Bound states of a waveguide link with two leads

· · · A → · ·
· · B C · · ·
D E F G · · ·
H I J K · L M
N O P Q R S ·
T U V · · ↓ ·

The lettered columns are 2, 3, 2, 3, 3, 3 and 3 wide, and the rows, from the top, 2, 3, 2, 3, 2 and 3 high. Each arrow continues its row or column to infinity. With hard walls, bound the eigenvalues λₙ of −∇² below the continuum.

Bounds are rounded outwards (lower ones down, upper ones up). Gaps and binding energies come from the printed numbers.

The leads are 2 and 3 wide, so the continuum's edge is π²/9 = 1.096623. Cutting off the leads and separating these pieces, with Neumann conditions on all sides that aren't entirely wall, can only lower any level that lies below the edge:

piece | size | hard on | levels/π²
ACGKQ | 3×12 | bottom, top | 0 + (1/12)² = 1/144; 0 + (1/6)² = 1/36; 0 + (1/4)² = 1/16; too high: 0 + (1/3)² = 1/9
B | 2×3 | left, top | (1/4)² + (1/6)² = 13/144; too high: (1/4)² + (1/2)² = 5/16
DEFHIJNOPTUV | 7×10 | left, bottom | (1/14)² + (1/20)² = 149/19600; (1/14)² + (3/20)² = 541/19600; (3/14)² + (1/20)² = 949/19600; (1/14)² + (1/4)² = 53/784; (3/14)² + (3/20)² = 1341/19600; (3/14)² + (1/4)² = 85/784; too high: (1/14)² + (7/20)² = 2501/19600
LS | 3×5 | top | 0 + (1/10)² = 1/100; 0 + (3/10)² = 9/100; too high: (1/3)² + (1/10)² = 109/900
M | 3×3 | right, bottom, top | too high: (1/6)² + (1/3)² = 5/36
R | 3×2 | bottom, top | too high: 0 + (1/2)² = 1/4

With twelve values below 1/9, at most twelve levels lie there. Hard walls around BCFGJKPQ (5×10, with 1/20 and 2/25) and DEHINOTU (5×10, with 1/20 and 2/25) prove at least four.

Cut each lead off. A hard wall at the cut raises the levels. A Robin wall with the coefficient κ = √(t − ε), where t is that lead's threshold, can only lower any level that lies below the energy ε. With ε at the edge, finite elements (Lehmann–Goerisch from below, Ritz from above) bracket the count:

lead kept, in widths | Robin levels ≥ | hard levels ≤ | count | time
0 | 0.2183, 0.4329, 0.6101, 0.6684, 0.8951, 0.9665, 1.004, 1.134 | 0.2184, 0.4332, 0.6102, 0.6704, 0.9708, 1.008, 1.077, 1.136 | 7 | 0.5 s
1/2 | 0.2183, 0.4329, 0.6101, 0.6688, 0.9494, 0.9671, 1.005, 1.134 | 0.2184, 0.4330, 0.6102, 0.6690, 0.9676, 1.004, 1.006, 1.135 | 7 | 0.5 s
3/2 | 0.2183, 0.4329, 0.6101, 0.6688, 0.9671, 0.9690, 1.005, 1.134 | 0.2184, 0.4330, 0.6102, 0.6689, 0.9673, 0.9755, 1.006, 1.135 | 7 | 0.5 s

Putting ε at each level gives the lower bounds below, and trial tails that decay at the rate κ give the upper ones. Binding is the edge minus the upper bound.

n | widest lead's κ | lower | upper | binding/edge | gap/binding
1 | 0.937 | 0.218344 | 0.218345 | 80.1% | 0.00011%
2 | 0.8145 | 0.432970 | 0.432972 | 60.5% | 0.00030%
3 | 0.6974 | 0.610123 | 0.610130 | 44.4% | 0.0014%
4 | 0.6539 | 0.668825 | 0.668830 | 39.0% | 0.0012%
5 | 0.3597 | 0.967184 | 0.967194 | 11.8% | 0.0077%
6 | 0.3527 | 0.972105 | 0.972141 | 11.4% | 0.029%
7 | 0.3022 | 1.00520 | 1.00522 | 8.33% | 0.022%

So exactly seven levels lie below the edge. The maps give the trial probabilities in percent (uncertified), with the sign of ψ, or ± where both signs matter.

n = 1, with under 1% in the leads:
 ·  ·  · <1  ·  ·  ·
 ·  · <1  1  ·  ·  ·
<1  3  5  3  ·  ·  ·
 3 25 19  8  · <1 <1
 2 15  7  2 <1 <1  ·
 1  5  1  ·  ·  ·  ·

n = 2, with under 1% in the leads:
  ·   ·   ·  <1   ·   ·   ·
  ·   ·  −3  −7   ·   ·   ·
 <1  −1 −10 −13   ·   ·   ·
 +2  ±5  −8 −12   ·  <1  <1
 +4 +16  +1  −1  <1  <1   ·
 +3 +12  +2   ·   ·   ·   ·

n = 3, with under 1% in the leads:
  ·   ·   ·  <1   ·   ·   ·
  ·   ·  <1  −1   ·   ·   ·
 +3 +11  ±1  −1   ·   ·   ·
+10 +31  ±3  −7   ·  <1  <1
 <1  ±5  −7  −3  <1  <1   ·
 −1 −12  −4   ·   ·   ·   ·

n = 4, with under 1% in the leads:
  ·   ·   ·  +1   ·   ·   ·
  ·   ·  +9 +25   ·   ·   ·
 <1  <1  +5 +11   ·   ·   ·
 +1  ±2 −10  −8   ·  <1  <1
 +3  ±5  −5  −5  <1  <1   ·
 +3  +7  <1   ·   ·   ·   ·

n = 5, with under 1% in the leads:
  ·   ·   ·  +3   ·   ·   ·
  ·   ·  +4 +17   ·   ·   ·
 <1  <1  −1  ±3   ·   ·   ·
 −1  ±4  ±5 −15   ·  <1  <1
 −7  ±9 +11  ±1  <1  <1   ·
 −8  ±8  +3   ·   ·   ·   ·

n = 6, with 15% in the leads:
  ·   ·   ·  <1   ·   ·   ·
  ·   ·  <1  <1   ·   ·   ·
 <1  <1  <1  <1   ·   ·   ·
 <1  <1  <1  <1   · +40  +9
 <1  <1  <1  <1  +1 +35   ·
 <1  <1  <1   ·   ·   ·   ·

n = 7, with under 1% in the leads:
  ·   ·   ·  −1   ·   ·   ·
  ·   ·  ±1  −8   ·   ·   ·
 <1  +8  +9  ±1   ·   ·   ·
 −8 ±12  ±8 −11   ·  <1  <1
 −4  ±5  ±1  −7  <1  <1   ·
 <1 +12  +4   ·   ·   ·   ·